The anatomy of a DQG certificate for H₂BNH⁻ with its H1–B–N–H3 dihedral at 80°, (6e, 6o)

The model geometry is planar Cs, with these bond lengths in Å: B–N 1.37; B–H1 1.26; B–H2 1.25; N–H3 1.03. Angles: H1–B–N 126°, H2–B–N 120°, H3–N–B 109°. Dihedral: H1–B–N–H3 0°. From there the two halves turn rigidly about B–N, until the dihedral H1–B–N–H3 is 80°. H is the Coulomb Hamiltonian of 6 electrons in the 6 natural orbitals of a singlet CASSCF/cc-pVDZ solution, with 5 inner orbitals kept full. This finite model is defined by its integrals in double precision, and its lower bounds say nothing about the continuum.

Orbitals (main atomic weights):
1: σ(B–H2); H2 1s 55%, B 2p 30%
2: mixed; N 2p 76%, B 2p 14%
3: π(B–N); N 2p 67%, B 2p 18%
4: π*(B–N); B 2p 56%, N 2p 19%, non-valence 21%
5: σ*(B–N, B–H2); B 2p 41%, N 2p 17%, non-valence 20%
6: σ*(B–H2); B 2s 37%, H2 1s 31%, non-valence 14%

The determinant Φ with occupations |222000⟩ lies at −80.8048 hartree. E is H's lowest singlet eigenvalue, in millihartree (mEh) from there, and −E will be called the correlation energy. Which spin and symmetry blocks of the D, Q and G conditions carry the lower bound, and which squares hold its slack?

Energy bounds are rounded outwards (lower ones down, upper ones up). The gaps and percentages that follow come from the printed numbers, except the channels' shares in Φ and Ψ, which are rounded to add up to 100%.

⟨H⟩ is linear in the one- and two-electron density matrices (the moments), so its minimum under conditions that every state obeys is a lower bound, here certified in interval arithmetic. The minimizing moments are called the optimum. With annihilators a, occupations n = a†a and their total N, ⟨B†B⟩ ≥ 0 for any linear combination B of monomials aa (D), a†a† (Q) or a†a (G). For aaa (T1) or a†aa (T2), the three-electron terms cancel in ⟨B†B + BB†⟩ ≥ 0. T2′ is ⟨B†B + CC†⟩ ≥ 0, where C is of type a†aa and B adds single annihilators to it. The moments are spin-invariant, and obey the sum rules ⟨X(N − 6)⟩ = ⟨XS_z⟩ = 0 for X = 1 or a†a. So the 6 electrons form 6 singlet and 9 triplet pairs, as do the 6 holes. The singlet operators are P(p,q) = (a_p↑a_q↓ + a_q↑a_p↓)/√2, P(p,p) = a_p↑a_p↓ and C(p,q) = (a†_p↑a_q↑ + a†_p↓a_q↓)/√2, and the triplets are represented by R(p,q) = a_p↑a_q↑ and M(p,q) = a†_p↑a_q↓. Each condition thus splits into a singlet and a triplet channel, which are matrices with a row for each operator.

Full CI (175 singlet functions) gives a state Ψ with the leading weights |222000⟩ 0.962, |220200⟩ 0.013, |211110⟩ 0.0090, |022002⟩ 0.0059, |202020⟩ 0.0035, |022011⟩ 0.0020 and occupations 1.982, 1.980, 1.961, 0.039, 0.021, 0.017. Ψ proves E ≤ −61.8180 and is numerically exact, so a lower bound's gap to that is its own slack. DQG gives E ≥ −64.26 in 0.1 s, a gap of 2.442 mEh, or 4.0% of the correlation energy.

The multipliers found write H − L = Σ w B†B, with L the bound and w ≥ 0 in mEh, up to the sum rules and the spin average. So in Φ the squares add up to −L = 64.26 mEh. These are the largest, with the leading terms of each normalized B (all such details are uncertified).
block | terms of B that annihilate Φ | its other terms | w | ⟨B†B⟩ in Φ | product
G singlet | 0.57 C(2,5) + 0.45 C(3,4) − 0.29 C(6,6) + … | −0.36 C(1,1) + 0.20 C(2,2) + 0.17 C(3,3) + 0.12 C(4,3) + 0.08 C(5,2) + … | 1404 | 0.021 | 29.5
G triplet | 0.74 M(2,5) + 0.60 M(3,4) + 0.27 M(2,6) + … | −0.09 M(4,3) − 0.06 M(5,2) − 0.02 M(6,2) + … | 485 | 0.012 | 5.82
G singlet | 0.65 C(2,5) + 0.30 C(6,6) + 0.24 C(2,6) + … | 0.40 C(1,1) − 0.23 C(2,2) − 0.16 C(3,3) + 0.07 C(4,3) + … | 624 | 0.0076 | 4.74
Q singlet | 0.98 P†(1,1) + 0.16 P†(1,3) + … | 0.08 P†(6,6) − 0.05 P†(5,6) + 0.03 P†(4,4) + 0.02 P†(5,5) + … | 412 | 0.0096 | 3.96
That is 69% of the sum.

In Ψ they add up to the gap, and the bound would be exact if every B annihilated Ψ. These are the largest there.
block | terms of B that annihilate Φ | its other terms | w | ⟨B†B⟩ in Ψ | product
G singlet | 0.57 C(2,5) + 0.45 C(3,4) − 0.29 C(6,6) + … | −0.36 C(1,1) + 0.20 C(2,2) + 0.17 C(3,3) + 0.12 C(4,3) + 0.08 C(5,2) + … | 1404 | 0.00029 | 0.407
G singlet | 0.59 C(3,5) + 0.51 C(2,4) − 0.34 C(1,6) + … | 0.06 C(3,3) − 0.05 C(2,2) − 0.04 C(6,1) − 0.02 C(4,1) + 0.01 C(5,2) + … | 460 | 0.00071 | 0.327
G singlet | 0.78 C(3,4) − 0.28 C(4,5) − 0.26 C(2,5) + … | −0.17 C(2,2) + 0.17 C(1,1) + 0.07 C(4,3) + 0.06 C(5,2) + … | 366 | 0.00059 | 0.216
G singlet | 0.65 C(2,5) + 0.30 C(6,6) + 0.24 C(2,6) + … | 0.40 C(1,1) − 0.23 C(2,2) − 0.16 C(3,3) + 0.07 C(4,3) + … | 624 | 0.00028 | 0.175
That is 46% of the sum.

Each channel's share of those two sums, over all its squares before rounding, and the bound without it:
channel | rows | in Φ | in Ψ | E ≥ without it | factor on the gap
D singlet | 21 | 7% | 6% | −65.81 | ×1.63
D triplet | 15 | < 1% | 4% | −64.32 | ×1.02
Q singlet | 21 | 11% | 9% | −65.68 | ×1.58
Q triplet | 15 | < 1% | 1% | −64.34 | ×1.03
G singlet | 36 | 65% | 64% | −177.7 | ×47.5
G triplet | 36 | 17% | 16% | −67.45 | ×2.31

Without the G singlet, the optimum violates G, for example on orbitals 2 [mixed], 3 [π(B–N)], 4 [π*(B–N)] and 5 [σ*(B–N, B–H2)]. Take B₁ = a†₄↑a₃↑, B₂ = a†₃↓a₄↓ and B₃ = a†₂↑a₅↑.
rounded mean of | Ψ | optimum
B₁†B₁ = n₃↑(1−n₄↑) = n₃↑ − n₃↑n₄↑ | 0.980 | 0.951
B₂†B₂ = (1−n₃↓)n₄↓ = n₄↓ − n₃↓n₄↓ | 0.019 | 0.049
B₃†B₃ = (1−n₂↑)n₅↑ = n₅↑ − n₂↑n₅↑ | 0.009 | 0.045
B₁†B₂ = a†₃↑a₄↑a†₃↓a₄↓ = a†₃↑a†₃↓a₄↓a₄↑ | −0.115 | −0.213
B₁†B₃ = a†₃↑a₄↑a†₂↑a₅↑ = −a†₂↑a†₃↑a₅↑a₄↑ | −0.037 | −0.204
B₂†B₃ = a†₄↓a₃↓a†₂↑a₅↑ = −a†₂↑a†₄↓a₅↑a₃↓ | 0.007 | 0.000
For B = B₁ + 2B₂ + 2B₃, the last column gives ⟨B†B⟩ = 0.951 + 4×0.049 + 4×0.045 − 4×0.213 − 4×0.204 + 8×0.000 = −0.341, against 0.540 in Ψ.

Without the G triplet, the optimum violates G, for example on orbital 1 [σ(B–H2)]. For B = a†₁↑a₁↓, B†B = (1−n₁↑)n₁↓ = n₁↓ − n₁↑n₁↓ has the mean 0.0004 in Ψ, but −0.0017 in that optimum.

Without the D singlet, the optimum violates D, for example on orbitals 3 [π(B–N)], 4 [π*(B–N)] and 6 [σ*(B–H2)]. Take B₁ = a₃↓a₃↑, B₂ = a₄↓a₄↑ and B₃ = a₆↓a₆↑.
rounded mean of | Ψ | optimum
B₁†B₁ = n₃↑n₃↓ | 0.9749 | 0.9756
B₂†B₂ = n₄↑n₄↓ | 0.0142 | 0.0154
B₃†B₃ = n₆↑n₆↓ | 0.0065 | 0.0061
B₁†B₂ = a†₃↑a†₃↓a₄↓a₄↑ | −0.1153 | −0.1249
B₁†B₃ = a†₃↑a†₃↓a₆↓a₆↑ | −0.0058 | −0.0127
B₂†B₃ = a†₄↑a†₄↓a₆↓a₆↑ | 0.0011 | −0.0074
For B = B₁ + 5B₂ + 4B₃, the last column gives ⟨B†B⟩ = 0.9756 + 25×0.0154 + 16×0.0061 − 10×0.1249 − 8×0.0127 − 40×0.0074 = −0.1884, against 0.2785 in Ψ.

Without the Q singlet, the optimum violates Q, for example on orbitals 1 [σ(B–H2)], 3 [π(B–N)] and 4 [π*(B–N)]. Take B₁ = a†₄↑a†₄↓, B₂ = a†₃↑a†₃↓ and B₃ = a†₁↑a†₁↓.
rounded mean of | Ψ | optimum
B₁†B₁ = (1−n₄↑)(1−n₄↓) = 1 − n₄↑ − n₄↓ + n₄↑n₄↓ | 0.975 | 0.977
B₂†B₂ = (1−n₃↑)(1−n₃↓) = 1 − n₃↑ − n₃↓ + n₃↑n₃↓ | 0.014 | 0.013
B₃†B₃ = (1−n₁↑)(1−n₁↓) = 1 − n₁↑ − n₁↓ + n₁↑n₁↓ | 0.008 | 0.009
B₁†B₂ = a₄↓a₄↑a†₃↑a†₃↓ = a†₃↑a†₃↓a₄↓a₄↑ | −0.115 | −0.120
B₁†B₃ = a₄↓a₄↑a†₁↑a†₁↓ = a†₁↑a†₁↓a₄↓a₄↑ | −0.007 | −0.051
B₂†B₃ = a₃↓a₃↑a†₁↑a†₁↓ = a†₁↑a†₁↓a₃↓a₃↑ | 0.001 | −0.003
For B = B₁ + 5B₂ + 3B₃, the last column gives ⟨B†B⟩ = 0.977 + 25×0.013 + 9×0.009 − 10×0.120 − 6×0.051 − 30×0.003 = −0.213, against 0.235 in Ψ.

Adding three-index channels to DQG, one at a time:
added | rows | E ≥ | gap closed | seconds
T1 doublet | 70 | −62.454 | 74% | 0.2
T1 quartet | 20 | −63.83 | 18% | 0.2
T2′ doublet | 222 | −61.9205 | 96% | 1.6
T2′ quartet | 90 | −62.461 | 74% | 0.3
all four | 402 | −61.9176 | 96% | 2.1